Bazley's bounds for two particles in a two-dimensional trap, with inverse-quartic repulsion

Two particles in ℝ² have H = ½(p₁² + p₂² + r₁² + r₂²) + V in oscillator units, with V = 8/r⁴ at distance r. E is the lowest level with relative angular momentum 0 (as for bosons) and an unexcited centre of mass.

Bounds are rounded outwards (lower ones down, upper ones up). Gaps come from the printed numbers.

Write the state as f(r) times the free exp(−r²/4). On f, H = 2 + K + V, and means ⟨…⟩ have the weight r exp(−r²/2). Here Krᵏ = k rᵏ − k² rᵏ⁻², so Kr² = −4 + 2r². ⟨Krᵏ⟩ = 0 gives ⟨r²⟩ = 2, ⟨r⁴⟩ = 8, ⟨r⁶⟩ = 48 and ⟨r⁸⟩ = 384.

K has eigenfunctions f₀ = 1 and f₁ = 1 − (1/2)r², at 0 and 2, and ⟨f₁²⟩ = ⟨1 − r² + (1/4)r⁴⟩ = 1 − 2 + 2 = 1. If P projects on the first n, Schwarz's inequality gives Bazley's V ≥ P(PV⁻¹P)⁻¹P. K plus this smaller operator is an n × n matrix with all other levels untouched, so its levels are lower bounds. V⁻¹ = r⁴/8 needs
⟨f₀|r⁴|f₀⟩ = ⟨r⁴⟩ = 8
⟨f₀|r⁴|f₁⟩ = ⟨r⁴ − (1/2)r⁶⟩ = 8 − 24 = −16
⟨f₁|r⁴|f₁⟩ = ⟨r⁴ − r⁶ + (1/4)r⁸⟩ = 8 − 48 + 96 = 56.
Normalized, V⁻¹ ≈ [[1.000, −2.000], [−2.000, 7.000]], which is inverted before rounding.
n = 1 gives the level 8/8 ≈ 1.000 < 2, so E − 2 ≥ 1.000.
For n = 2, inverting and adding K gives [[2.3333, 0.6667], [0.6667, 2.3333]], with lowest eigenvalue 2.3333 − √(0² + 0.6667²) ≈ 1.667 < 4, so E − 2 ≥ 1.666.

Against the weight's r, ⟨r⁻⁴⟩ diverges, so first-order theory gives no upper bound. Here are the bounds on E − 2, with gaps relative to V's shift of this level, about 1.73.
n | lower | below the final upper bound
1 | 1.000 | 42%
2 | 1.666 | 3.6%
4 | 1.698 | 1.7%
8 | 1.708 | 1.1%
16 | 1.7243 | 0.20%
32 | 1.727693 | 0.0050%
The last step divides the gap by 0.20/0.0050 ≈ 40. Inner projections and Rayleigh–Ritz on 24 powers of r, odd ones included and the trial ones starting at r² (0.21 s), give 1.72777848 ≤ E − 2 ≤ 1.72777914. Altogether 3.72777848 ≤ E ≤ 3.72777914.